Kambe's coupling scheme for a Heisenberg magnet on two triangles that share a side

Site i has spin sᵢ and spin vector Sᵢ (ħ = 1). Find the lowest eigenvalue E₀, and the fields h at which the magnetization jumps when −hΣᵢ Sᵢᶻ is added, for
  (a) H = −S₁·S₂ + S₁·S₃ + S₁·S₄ + S₂·S₃ + S₂·S₄, with all spins 2
  (b) H = 3S₁·S₂ + 2S₁·S₃ + 2S₁·S₄ + 2S₂·S₃ + 2S₂·S₄, with all spins 1/2
  (c) H = S₁·S₂ + S₁·S₃ + S₁·S₄ + S₂·S₃ + S₂·S₄, with all spins 1
  (d) H = 4S₁·S₂ + 3S₁·S₃ + 3S₁·S₄ + 3S₂·S₃ + 3S₂·S₄, with all spins 1/2

(a) Let A = S₁ + S₂, B = S₃ + S₄, S = A + B. Then
  H = −S₁·S₂ + A·B = −A² − (1/2)B² + (1/2)S² + 6.
These squares commute, a group of spin p has the square p(p + 1), and only the triangle rule ties their spins. For each spin of each group, keep the least sum of the terms within it, with the spins of its two parts that reach it:
  For A, spin 0 gives 0; 1 gives −2; 2 gives −6; 3 gives −12; 4 gives −20
  For B, spin 0 gives 0; 1 gives −1; 2 gives −3; 3 gives −6; 4 gives −10
  For S, spin 0 from (4, 4) gives −20 − 10 = −30; 1 from (4, 4) gives −20 − 10 + 1 = −29; 2 from (4, 4) gives −20 − 10 + 3 = −27; 3 from (4, 4) gives −20 − 10 + 6 = −24; 4 from (4, 4) gives −20 − 10 + 10 = −20; 5 from (4, 4) gives −20 − 10 + 15 = −15; 6 from (4, 4) gives −20 − 10 + 21 = −9; 7 from (4, 4) gives −20 − 10 + 28 = −2; 8 from (4, 4) gives −20 − 10 + 36 = 6

So E₀ = −30 + 6 = −24, at total spin 0. Every square is at its own optimum. The slopes of the lower convex hull of the last line are the fields: the magnetization jumps to 1 at h = 1, to 2 at h = 2, to 3 at h = 3, to 4 at h = 4, to 5 at h = 5, to 6 at h = 6, to 7 at h = 7 and to 8 at h = 8.

(b) With the same groups,
  H = 3S₁·S₂ + 2A·B = (1/2)A² − B² + S² − 9/4.
The least partial sums are
  For A, spin 0 gives 0; 1 gives 1
  For B, spin 0 gives 0; 1 gives −2
  For S, spin 0 from (1, 1) gives 1 − 2 = −1; 1 from (0, 1) gives −2 + 2 = 0; 2 from (1, 1) gives 1 − 2 + 6 = 5

So E₀ = −1 − 9/4 = −13/4, at total spin 0. Minimizing each square separately would give −17/4, 31% too low. The magnetization jumps to 1 at h = 1 and to 2 at h = 5.

(c) With the same groups,
  H = S₁·S₂ + A·B = −(1/2)B² + (1/2)S² − 2.
The least partial sums are
  For A, spin 0 gives 0; 1 gives 0; 2 gives 0
  For B, spin 0 gives 0; 1 gives −1; 2 gives −3
  For S, spin 0 from (2, 2) gives −3; 1 from (1, 2) gives −3 + 1 = −2; 2 from (0, 2) gives −3 + 3 = 0; 3 from (1, 2) gives −3 + 6 = 3; 4 from (2, 2) gives −3 + 10 = 7

So E₀ = −3 − 2 = −5, at total spin 0. Every square is at its own optimum. The magnetization jumps to 1 at h = 1, to 2 at h = 2, to 3 at h = 3 and to 4 at h = 4.

(d) With the same groups,
  H = 4S₁·S₂ + 3A·B = (1/2)A² − (3/2)B² + (3/2)S² − 3.
The least partial sums are
  For A, spin 0 gives 0; 1 gives 1
  For B, spin 0 gives 0; 1 gives −3
  For S, spin 0 from (1, 1) gives 1 − 3 = −2; 1 from (0, 1) gives −3 + 3 = 0; 2 from (1, 1) gives 1 − 3 + 9 = 7

So E₀ = −2 − 3 = −5, at total spin 0. Minimizing each square separately would give −6, 20% too low. The magnetization jumps to 1 at h = 2 and to 2 at h = 7.